Inner projections for two particles in a two-dimensional trap, with inverse-quartic repulsion

Two particles in ℝ² have H = ½(p₁² + p₂² + r₁² + r₂²) + V in oscillator units, with V = 200/r⁴ at distance r. E is the lowest level with relative angular momentum 4 (as for bosons) and an unexcited centre of mass.

Bounds are rounded outwards (lower ones down, upper ones up). Gaps come from the printed numbers.

Write the state as f(r) times the free r⁴ exp(−r²/4). On f, H = 6 + K + V, and means ⟨…⟩ have the weight r⁹ exp(−r²/2). Here Krᵏ = k rᵏ − k(k + 8) rᵏ⁻², so Kr = −9/r + r and Kr² = −20 + 2r². Its levels are 0, 2, 4, … ⟨Krᵏ⟩ = 0 and ⟨r⟩ = μ = (315/128)√(π/2) ≈ 3.084328 give ⟨r⁻¹⟩ = (1/9)μ, ⟨r²⟩ = 10, ⟨r³⟩ = 11μ, ⟨r⁴⟩ = 120, ⟨r⁵⟩ = 143μ, ⟨r⁶⟩ = 1680, ⟨r⁷⟩ = 2145μ and ⟨r⁸⟩ = 26880.

Schwarz's inequality gives V ≥ |g⟩⟨g|/⟨g²/V⟩ for any g. Choosing g = (K − ε)f makes this weaker repulsion solvable: it lifts as many of K's levels above ε as the quadratic form G = ⟨fg⟩ + ⟨g²/V⟩ has negative directions. Try f = 1, with Kf = 0 and 1/V = r⁴/200:
⟨r⁴f²⟩ = ⟨r⁴⟩ = 120.
So G = (3/5)ε² − ε, negative from 0 to 1.667. Hence E − 6 ≥ 1.666.

At ε = 1.811, one level must be lifted:
f = 1 − 3.3r + 1.6r²
g = 29.7/r − 33.811 + 2.6763r + 0.3024r²
⟨fg⟩ ≈ ⟨29.7/r − 131.821 + 161.7726r − 62.62699r² + 3.28416r³ + 0.48384r⁴⟩ ≈ −79.4684
⟨g²/V⟩ ≈ ⟨4.41045r² − 10.041867r³ + 6.5107797r⁴ − 0.81507099r⁵ − 0.066431556r⁶ + 0.0080931312r⁷ + 0.0004572288r⁸⟩ ≈ 79.4358.
G ≈ −0.0326 < 0, so E − 6 ≥ 1.811. Bazley's projection on 1, 2, 4, 8 and 16 of K's eigenfunctions gives 1.666, 1.802, 1.8098, 1.813852 and 1.8139368.

Building f from the first n of 1, r, r², …, with Rayleigh–Ritz in the same, encloses E − 6. Gaps are relative to V's shift of this level, about 1.81.
n | lower | upper | gap | time
2 | 1.73 | 1.98 | 14% | 10 ms
3 | 1.8115 | 1.8148 | 0.18% | 10 ms
4 | 1.81378 | 1.81448 | 0.039% | 10 ms
6 | 1.81386 | 1.81397 | 0.0061% | 20 ms
8 | 1.8139370 | 1.8139428 | 0.00032% | 30 ms
12 | 1.81393869 | 1.81393885 | 8.8×10⁻⁶% | 70 ms
16 | 1.8139387739 | 1.8139387807 | 3.8×10⁻⁷% | 0.15 s
So 7.8139387739 ≤ E ≤ 7.8139387807.